Extended Bose–Hubbard model on the kagome lattice at filling 1

Each site of the infinite kagome lattice (corner-sharing triangles) holds any number of bosons, n = b†b. A site has 4 neighbours.
H = −Σ_⟨ij⟩ K_ij + 5 Σ_⟨ij⟩ n_i n_j + Σ u_i, with K_ij = b_i†b_j + h.c. and u = 10n(n − 1).
Bound e, the lowest energy per site at mean density ⟨n⟩ = 1.

Bounds and percentage ranges are rounded outwards (lower ends down, upper ends up). Gaps and other percentages come from the printed numbers.

Anderson's bound writes H as a sum of overlapping cluster Hamiltonians h, each at least its lowest level. A chemical potential handles the density: replacing u by v = u − 16n shifts e by −16. Each h conserves N = Σ n, so small N can be diagonalized (levels at or near the minimum are rounded down, to certified floors). For the tail of large N, h is bounded by a sum of one-site floors, since ±K_ij ≤ n_i + n_j, and n_i n_j ≥ 0.
A bond has h = −K₁₂ + 5n₁n₂ + ¼(v₁ + v₂). On |1, 1⟩, |2, 0⟩ (symmetrized) it is [−3, −2; −2, −3]. For N = 0…4 the lowest levels are 0, −5.0001, −5.0001, 0, 10. For whole n the floor is 2.5n² − 7.5n ≥ 5n − 15 on each end, so h ≥ 5N − 30, which is at least −5 from N = 5 on. So e ≥ 16 + 2 × (−5.0001) ≥ 5.999.

Trial states bound e from above. The best Gutzwiller product of one-site states that was found has probabilities P(0), P(1), … ≈ 0.041, 0.919, 0.040, <0.001, … with |⟨b⟩| = 0.47. From its unrounded amplitudes, on-site energy 0.815, neighbours' interaction 10 and hopping −0.882 give e ≤ 9.933. Products of clusters of 2 sites, holding 1/4 of the bonds, give 9.818. Those of 3 sites, holding 1/2 of the bonds, give 9.668. A pair gas starts from n = 1 everywhere, with energy 10. Exciting a bond to (|2, 0⟩ + |0, 2⟩)/√2 costs Δ = 15, with matrix element τ = 2. Let ψ be the square root of a distribution that excites disjoint bonds with weight y² each, y = 0.12. As ψ ≥ 0 and no off-diagonal element of H is positive, other hops can be dropped, and a bond that is excited with probability w adds at most w(Δ − 2τ/y). The monomer–dimer recursion gives w ≥ 0.013099. With 2 bonds per site that adds at most −0.4802, so e ≤ 9.520.

In the table, a cluster's bonds first have equal weights within a class, each with its share of its ends. Then each u, n, K_ij and n_i n_j gets its own weight. The chemical potential is optimized for every entry. Sectors up to the listed N are certified one by one, on symmetric states, which hold the lowest level by Perron–Frobenius. A star is all the bonds at one site. A double star is a bond and every bond that touches it. A star's rim is the bonds among its tips. 'With all neighbours' adds every adjacent site, and all bonds among them. An asterisk means that the tail's floor is reached, so a higher N could do better. Gaps from the reweighted bounds to 9.520 are relative to T = 0.873, the size of the retained hopping energy in the pair gas.
clusters | sites | N ≤ | states in the largest sector | e ≥ (equal) | e ≥ (reweighted) | gap | seconds
bonds | 2 | 24 | 13 | 5.999 | 5.999 | 403% | 0.07
triangles | 3 | 10 | 14 | 8.178 | 8.178 | 154% | 0.08
stars | 5 | 26 | 1683 | 8.868 | 9.039 | 55% | 2
stars with their rims | 5 | 26 | 3948 | 8.723 | 9.046* | 54% | 3
double stars | 7 | 21 | 46627 | 8.230* | 8.724* | 91% | 33
bonds with all neighbours | 7 | 21 | 46627 | 8.653* | 8.730* | 90% | 32

For the stars with their rims, leaving the weights of n, of u or of the bonds unoptimized gives 8.895, 8.820 or 8.723. With all weights free, also making equivalent sites agree on every P(n) up to n = 4 adds nothing visible. Thus 9.046 ≤ e ≤ 9.520, and the Gutzwiller bound is too high by 47% to 102% of T.

With the hopping scaled by s, using reweighted stars with their rims:
s | e ≥ | Gutzwiller e ≤ | its largest |⟨b⟩|
1/4 | 9.957 | 10.000 | 0
1/2 | 9.814 | 10.000 | 0
3/4 | 9.517 | 10.000 | 0
5/4 | 8.428 | 9.587 | 0.67
3/2 | 7.710 | 9.066 | 0.76
2 | 6.098 | 7.746 | 0.85
As e is concave in s, the true hopping energy at s = 1 is at least (6.098 − 9.52)/1 = −3.422 and at most (9.52 − 9.814)/0.5 = −0.588.